20 + 4 unequal charges on the sphere S³ with the Yukawa repulsion exp(−2r)/r

24 classical particles lie on the unit sphere in ℝ⁴: 20 of kind A with charge q = 1 and 4 of kind B with charge q = 2. A pair at chord distance r has the energy qq′ times exp(−2r)/r. Enclose the lowest total energy E₀.

Bounds are rounded outwards (lower ones down, upper ones up). Unless stated otherwise, gaps come from the printed bounds, and shares of the gap are rounded so that they add up.

Write exp(−2r)/r as f(t), with t = x·y = 1 − r²/2. The zonal polynomials of S³ are P₁ = t, P₂ = (4t² − 1)/3, P₃ = 2t³ − t, P₄ = (16t⁴ − 12t² + 1)/5, … By the addition theorem, Σ_ij z_i z_j P_k(t_ij) ≥ 0 for any weights z.

First take z = q. Then any h = Σ c_k P_k ≤ f with c₁, c₂, … ≥ 0 gives E₀ ≥ [784c₀ − 36h(1)]/2, as Σq = 28 and Σq² = 36. That is the Delsarte–Yudin problem for M = 196/9 ≈ 21.778 equal particles. If their low multipoles vanished, a particle's partners would have Σ t^j = M⟨t^j⟩ − 1, with the uniform average ⟨t^j⟩, that is −1, 4.4444, −1, 1.7222, −1, 0.7014, … The best h of degree m touches f at the nodes t of their Gauss or Radau rule, with weights w, and proves 18 Σ w f. The table uses the unrounded t and w.
m | t (w) | f(t) | lower bound
1 | −0.048 (20.78) | 0.03817 | 14.27
2 | −1 (3.93), 0.174 (16.84) | 0.009158, 0.05953 | 18.69
3 | −0.551 (9.46), 0.372 (11.32) | 0.01676, 0.09496 | 22.19
4 | −1 (1.17), −0.387 (10.11), 0.430 (9.5) | 0.009158, 0.02146, 0.1108 | 23.035
5 | −0.881 (2.09), −0.331 (9.58), 0.441 (9.1) | 0.01065, 0.02346, 0.1141 | 23.144

A single h touches f at the same t for all pairs, whatever their charges. Instead give pairs of the kinds a and b their own h_ab = c_ab + Σ G_k[a, b] P_k ≤ f. If the matrices G_k are positive semidefinite, each multipole term T_k = ½ Σ_ij q_i q_j G_k[a_i, a_j] P_k(t_ij) is nonnegative, and E is a constant plus Σ_pairs qq′(f − h_ab) + Σ T_k. A certificate of degree 4, checked in interval arithmetic, is
h_AA = 0.083797 + 0.16936 P₁ + 0.15938 P₂ + 0.10241 P₃ + 0.03775 P₄
h_AB = 0.07966 + 0.15143 P₁ + 0.13237 P₂ + 0.07384 P₃ + 0.02218 P₄
h_BB = 0.074987 + 0.1354 P₁ + 0.10994 P₂ + 0.05341 P₃ + 0.01304 P₄
The G_k pass an exact positivity test, with determinants 3.0×10⁻⁷, 4.2×10⁻⁷, 1.7×10⁻⁵, 3.1×10⁻⁷. The constant is qq′c_ab for each pair, less ½q² Σ_k G_k[a, a] for each particle:
E₀ ≥ 190 × 0.083797 + 160 × 0.07966 + 24 × 0.074987 − 10 × 0.4689 − 8 × 0.31179 = 23.283398.

Semidefinite programs give the best certificates. The middle columns are the dual optimum's nearest shell with at least 0.05 partners, as t (partners), and are uncertified.
degree | A around A | A around B | B around B | lower bound | seconds
1 | −0.028 (19) | −0.064 (20) | −0.101 (3) | 14.29 | 0.04
2 | 0.205 (15.64) | 0.149 (15.38) | 0.09 (3) | 18.74 | 0.06
4 | 0.494 (8.03) | 0.374 (10.04) | 0.252 (1.6) | 23.284 | 0.1
5 | 0.52 (7.08) | 0.39 (9.77) | 0.251 (1.56) | 23.527 | 0.1
6 | 0.518 (7.16) | 0.394 (9.57) | 0.261 (1.58) | 23.528 | 0.2
10 | 0.52 (7.05) | 0.394 (9.69) | 0.259 (1.48) | 23.537 | 0.3
18 | 0.52 (7.06) | 0.394 (9.63) | 0.259 (1.52) | 23.537 | 0.5

The best of 800 numerical descents has its nearest pairs in these ranges (up to four in a row).
pairs | t (partners) | energy of all such pairs
A around A | 0.57 to 0.51 (6), 0.42 (0.5), 0.24 (0.5), −0.07 to −0.12 (2) | 12.949
A around B | 0.41 to 0.4 (10), −0.4 to −0.41 (10) | 9.940
B around B | 0.15 (1), −0.15 (1), −1 (1) | 0.779
So 23.537 ≤ E₀ ≤ 23.668. Relative to the correlation energy (the 22.79 saved over random positions), the gap is 2.3% with a single h of degree 5, and with matrices 41% at degree 1, 22% at 2, 1.7% at 4, 0.62% at 5, 0.61% at 6, 0.57% at 10 and 0.57% at 18.

From unrounded values, the last gap comes from T₄ (62%), f − h on AA pairs (23%), f − h on BB pairs (5%), T₅ (4%) and other terms, each no larger (6% in all). In the degree-18 certificate, the top eigenvectors of G₁, G₂, …, times the charges, weight a B 1.74, 1.59, 1.34, 1.01, 0.42 times as much as an A, against the charge ratio 2.